One electron on the bare nuclei of C₅H₈ (SMILES C#CCCC)

The 13 nuclei of C₅H₈ are fixed by this idealized Z-matrix, in bohr and degrees:
C1
C2 C1 2.25
C3 C2 2.8 C1 180
C4 C3 2.9 C2 111
C5 C4 2.85 C3 112 C2 180
H6 C1 2 C2 180
H7 C3 2.05 C2 109 C4 120
H8 C3 2.05 C2 109 C4 −120
H9 C4 2.05 C3 110 C2 −60
H10 C4 2.05 C3 110 C2 60
H11 C5 2.05 C4 110 C3 180
H12 C5 2.05 C4 111 C3 60
H13 C5 2.05 C4 111 C3 −60
One nonrelativistic electron in ℝ³ has H = −½Δ − Σ Zᵢ/rᵢ in atomic units. We enclose the deepest levels of this ion, C₅H₈³⁷⁺.

Bounds are rounded outwards (lower ones down, upper ones up). Percentages come from the printed numbers.

Near a nucleus Z, the other 12 attract by Φ + U₁ + U₂ + …, where the multipole Uₗ has the angular mean square (Mₗrˡ)²/(2l+1), so M₁ is the field. Its 1s level should be near e = −Z²/2 − Φ. Distances are shown rounded, but all sums use them unrounded.
C1: Φ = 6/2.25 + 6/5.05 + 6/6.66 + 6/9.35 + 1/2 + 2×1/6.04 + 2×1/6.79 + 1/10.7 + 2×1/10.0 ≈ 6.816, so e ≈ −24.816. The fields, 1.2 from C2, 0.25 from H6, 0.24 from C3, 0.14 from C4 and 8 more, combine to M₁ = 1.48; M₂ = 0.733 and M₃ = 0.184.
C2: Φ = 6/2.25 + 6/2.8 + 6/4.70 + 6/7.23 + 1/4.25 + 2×1/3.97 + 2×1/5.17 + 1/8.73 + 2×1/7.84 ≈ 8.412, so e ≈ −26.412. The fields, 1.2 from C1, 0.77 from C3, 0.27 from C4, 0.11 from C5 and 8 more, combine to M₁ = 0.243; M₂ = 0.883 and M₃ = 0.135.
C3: Φ = 6/5.05 + 6/2.8 + 6/2.9 + 6/4.77 + 1/7.05 + 2×1/2.05 + 2×1/4.08 + 1/6.54 + 2×1/5.25 ≈ 8.800, so e ≈ −26.800. The fields, 0.77 from C2, 0.71 from C4, 0.26 from C5, 0.24 from H7 and 8 more, combine to M₁ = 0.804; M₂ = 0.271 and M₃ = 0.232.
C4: Φ = 6/6.66 + 6/4.70 + 6/2.9 + 6/2.85 + 1/8.53 + 4×1/4.06 + 2×1/2.05 + 1/4.04 ≈ 8.677, so e ≈ −26.677. The fields, 0.74 from C5, 0.71 from C3, 0.27 from C2, 0.24 from H9 and 8 more, combine to M₁ = 0.754; M₂ = 0.263 and M₃ = 0.221.
C5: Φ = 6/9.35 + 6/7.23 + 6/4.77 + 6/2.85 + 1/11.3 + 2×1/5.20 + 2×1/3.99 + 3×1/2.05 ≈ 7.272, so e ≈ −25.272. The fields, 0.74 from C4, 0.26 from C3, 0.24 from H11, 0.24 from H12 and 8 more, combine to M₁ = 1.07; M₂ = 0.228 and M₃ = 0.200.

Cutting space into disjoint balls and their exterior, with Neumann conditions, lowers every level. For a nucleus alone in a ball of radius d, the slopes of hydrogen's regular s and p solutions at Zd give floors, in units of Z²: C (d = 0.9) has its first two levels above −0.504×36 and −0.183×36; H (d = 0.6) has no level under −2.557. In C3's ball the others attract by at most Σ Z/(distance − 0.9) ≈ 6/4.15 + 6/1.9 + 6/2 + 6/3.87 + 1/6.15 + 2×1/1.15 + 2×1/3.18 + 1/5.64 + 2×1/4.35, which rounds up to 12.4. The exterior's potential is harmonic, so it is lowest on some ball's surface. For each ball, here are that attraction, the floors under its first two levels, and the floor under the potential on its surface.
ball | others | first | second | surface
C1 | 9.7 | −27.9 | −16.3 | −16.4
C2 | 12.0 | −30.2 | −18.6 | −18.7
C3 | 12.4 | −30.6 | −19.0 | −19.1
C4 | 12.2 | −30.4 | −18.8 | −18.9
C5 | 10.2 | −28.4 | −16.8 | −16.9
H7 (the worst H) | 11.6 | −14.2 | – | −13.3
So at most 5 levels lie under ρ = −19.1, set by C3's surface, and the ground energy is at least −30.6, against −722 for the united atom.

With that count, Temple's lower bound lies about σ²/(−19.1 − e) under the energy of a trial function with variance σ². A plain 1s has σ² ≈ M₁²/Z² + 9M₂²/2Z⁴ + 45M₃²/Z⁶. The factor 1 + Σ Uₗ(1/(lZ²) + r/((l+1)Z)), over l ≤ L, cancels those multipoles and gains about 9M₁²/4Z⁴ + 15M₂²/2Z⁶ + 525M₃²/8Z⁸.
C1: σ² ≈ 1.48²/36 + 0.733²/288 + 0.184²/1037 ≈ 0.063, and with every remainder bounded it is at most 0.064, costing 0.064/5.72 = 0.011. Polarizing gains 0.0038 + 8.6×10⁻⁵ + 1.3×10⁻⁶, and leaves σ² ≤ 0.0028, 0.00028, 0.00021 for L = 1, 2, 3.
C2: σ² ≈ 0.243²/36 + 0.883²/288 + 0.135²/1037 ≈ 0.0044, and with every remainder bounded it is at most 0.0045, costing 0.0045/7.31 = 0.00062. Polarizing gains 0.00010 + 0.00013 + 7.1×10⁻⁷, and leaves σ² ≤ 0.0029, 4.7×10⁻⁵, 2.6×10⁻⁵ for L = 1, 2, 3.
C3: σ² ≈ 0.804²/36 + 0.271²/288 + 0.232²/1037 ≈ 0.018, and with every remainder bounded it is at most 0.019, costing 0.019/7.70 = 0.0025. Polarizing gains 0.0011 + 1.2×10⁻⁵ + 2.1×10⁻⁶, and leaves σ² ≤ 0.00035, 8.6×10⁻⁵, 2.0×10⁻⁵ for L = 1, 2, 3.
C4: σ² ≈ 0.754²/36 + 0.263²/288 + 0.221²/1037 ≈ 0.016, and with every remainder bounded it is at most 0.017, costing 0.017/7.58 = 0.0022. Polarizing gains 0.00099 + 1.1×10⁻⁵ + 1.9×10⁻⁶, and leaves σ² ≤ 0.00034, 7.7×10⁻⁵, 1.7×10⁻⁵ for L = 1, 2, 3.
C5: σ² ≈ 1.07²/36 + 0.228²/288 + 0.200²/1037 ≈ 0.032, and with every remainder bounded it is at most 0.033, costing 0.033/6.17 = 0.0053. Polarizing gains 0.0020 + 8.4×10⁻⁶ + 1.6×10⁻⁶, and leaves σ² ≤ 0.00040, 0.00010, 5.0×10⁻⁵ for L = 1, 2, 3.

Lehmann's method treats the 5 functions together: if (H−λ)(H−ρ) is negative on the span of m of them, m levels lie between λ and ρ. Terms between sites are bounded by Cauchy–Schwarz. This and Ritz's upper bounds take 0.7 s of interval arithmetic. The table has each level's enclosure without polarization, its widths before rounding as L grows, and the best enclosure.
level | near | L=0 | widths at L=1, 2, 3 | best | width/Φ
1 | C3 | [−26.8020, −26.7995] | 5×10⁻⁵, 1×10⁻⁵, 4×10⁻⁶ | [−26.800668, −26.800663] | 6×10⁻⁵%
2 | C4 | [−26.6793, −26.6770] | 4×10⁻⁵, 1×10⁻⁵, 3×10⁻⁶ | [−26.678079, −26.678074] | 6×10⁻⁵%
3 | C2 | [−26.41225, −26.41161] | 0.0004, 9×10⁻⁶, 6×10⁻⁶ | [−26.411856, −26.411848] | 0.0001%
4 | C5 | [−25.2776, −25.2723] | 6×10⁻⁵, 2×10⁻⁵, 8×10⁻⁶ | [−25.274311, −25.274302] | 0.0001%
5 | C1 | [−24.827, −24.815] | 0.0005, 5×10⁻⁵, 4×10⁻⁵ | [−24.81985, −24.81980] | 0.0007%

The C levels spread over at least 1.98, from C3 up to C1. To more digits C1's e is in [−24.8158900, −24.8158899], so level 5 lies between 0.00391 and 0.00397 below it. The balls' −30.6 was 14% too low.